Bose–Hubbard model on the two-sublattice bcc lattice at filling 1

Each site of the infinite two-sublattice bcc lattice (A sites at the corners of cubes and B sites at their centres) holds any number of bosons, n = b†b. An A site (1/2 of all) has 8 neighbours, and a B site has 8 neighbours.
H = −Σ_⟨ij⟩ K_ij + Σ u_i, with K_ij = b_i†b_j + h.c. and u = 15n(n − 1), to which B sites add 10n.
Bound e, the lowest energy per site at mean density ⟨n⟩ = 1.

Bounds and percentage ranges are rounded outwards (lower ends down, upper ends up). Gaps and other percentages come from the printed numbers.

Anderson's bound writes H as a sum of overlapping cluster Hamiltonians h, each at least its lowest level. A chemical potential handles the density: replacing u by v = u − 7.1n shifts e by −7.1. Each h conserves N = Σ n, so small N can be diagonalized (levels at or near the minimum are rounded down, to certified floors). For the tail of large N, h is bounded by a sum of one-site floors, since ±K_ij ≤ n_i + n_j.
A bond, from A to B, has h = −K₁₂ + (1/8)v₁ + (1/8)v₂. On |0, 2⟩, |1, 1⟩, |2, 0⟩ it is [4.475, −√2, 0; −√2, −0.525, −√2; 0, −√2, 1.975]. For N = 0…2 the lowest levels are 0, −1.442, −1.4472. For whole n the floor is 1.875n² − 3.7625n ≥ 2n − 4.025 on A and 1.875n² − 2.5125n ≥ 2n − 2.6375 on B, so h ≥ 2N − 6.6625, which is at least −0.6625 from N = 3 on. So e ≥ 7.1 + 4 × (−1.4472) ≥ 1.311.

For the star of bonds around an A site, let h be 0.84u − 13.9n at the centre, plus the mean of 0.75u − 12.16n − 6.4K over its 8 neighbours. For N = 0…12 the lowest levels are 0, −14.274, −15.93, −17.336, −18.526, −19.517, −20.309, −20.889, −21.221, −21.225, −20.652, −19.633, −18.263, and none is below −16.589 from there to N = 16. For whole n the floor is 12.6n² − 32.9n ≥ 2n − 22.3 on the centre and 1.40625n² − 2.78875n ≥ 2n − 3.9525 on each of 8 tips, so h ≥ 2N − 53.92, which is at least −19.92 from N = 17 on.
For the star of bonds around a B site, let h be 0.25u − 4n at the centre, plus the mean of 0.16u − 2.26n − 1.6K over its 8 neighbours. For N = 0…12 the lowest levels are 0, −1.722, −2.246, −2.702, −3.107, −3.466, −3.781, −4.049, −4.261, −4.3973, −4.396, −4.303, −4.14, and none is below −3.914 from there to N = 19. For whole n the floor is 3.75n² − 6.85n ≥ 0.6n − 3.7 on the centre and 0.3n² − 0.7825n ≥ 0.6n − 1.565 on each of 8 tips, so h ≥ 0.6N − 16.22, which is at least −4.22 from N = 20 on.
The stars add up to H with u replaced by u − 16.16n, so e ≥ 16.16 + 1/2 × (−21.225) + 1/2 × (−4.3973) ≥ 3.348.

Trial states bound e from above. The best Gutzwiller product of one-site states that was found has probabilities P(0), P(1), … ≈ 0.054, 0.776, 0.166, 0.004, <0.001, … with |⟨b⟩| = 0.76 on A, and 0.191, 0.739, 0.069, 0.001, <0.001, … with |⟨b⟩| = 0.71 on B. From its unrounded amplitudes, on-site energy 8.1592 and hopping −4.3076 give e ≤ 3.852. Products of clusters of 2 sites, holding 1/8 of the bonds, give 3.833. Those of 4 sites, holding 1/4 of the bonds, give 3.814.

In the table, a cluster's bonds first have equal weights within a class, each with its share of its ends. Then each u, n and bond gets its own weight. The chemical potential is optimized for every entry. Sectors up to the listed N are certified one by one, on symmetric states, which hold the lowest level by Perron–Frobenius. Gaps from the reweighted bounds to 3.814 are relative to T = 4.31, the size of the hopping energy in the cluster product.
clusters | sites | N ≤ | states in the largest sector | e ≥ (equal) | e ≥ (reweighted) | gap | seconds
bonds | 2 | 24 | 25 | 1.311 | 1.311 | 58% | 0.09
4-rings | 4, 4, 4 | 8 | 55 | 2.478 | 2.478 | 31% | 0.2
stars | 9, 9 | 19 | 1665 | 3.323 | 3.351 | 11% | 2

Once averaged over the lattice's symmetries, a state has the same ⟨n⟩, ⟨u⟩ and ⟨K⟩ throughout each class, and reweighting exploits that. The optimum of the equally weighted stars has these uncertified averages:
part | averages | its best share of the class's u or K
α: 1 A site of degree 8 | ⟨n⟩ = 1.11, ⟨u⟩ = 5.19 | 0.84
β: 8 B sites of degree 1 | ⟨n⟩ = 0.86, ⟨u⟩ = 10.14 | 0.75
8 bonds α–β | ⟨K⟩ = 1.14 | 0.80
γ: 1 B site of degree 8 | ⟨n⟩ = 0.89, ⟨u⟩ = 11.16 | 0.25
δ: 8 A sites of degree 1 | ⟨n⟩ = 1.14, ⟨u⟩ = 5.35 | 0.16
8 bonds γ–δ | ⟨K⟩ = 1.18 | 0.20
After reweighting, ⟨u⟩ = 5.26 on A sites, ⟨u⟩ = 10.60 on B sites and ⟨K⟩ = 1.14 on bonds. Leaving the weights of n, of u or of the bonds unoptimized gives 3.328, 3.328 or 3.345. With all weights free, also making equivalent sites agree on every P(n) up to n = 4 adds nothing visible. Thus 3.351 ≤ e ≤ 3.814, and the Gutzwiller bound is too high by 0.88% to 12% of T.

With the hopping scaled by s, using reweighted stars:
s | e ≥ | Gutzwiller e ≤ | its largest |⟨b⟩|
1/4 | 4.955 | 5.000 | 0
1/2 | 4.774 | 5.000 | 0
3/4 | 4.297 | 4.740 | 0.58
5/4 | 2.084 | 2.651 | 0.84
3/2 | 0.649 | 1.270 | 0.89
2 | −2.518 | −1.811 | 0.94
As e is concave in s, the true hopping energy at s = 1 is at least (0.649 − 3.814)/0.5 = −6.33 and at most (3.814 − 4.297)/0.25 = −1.932.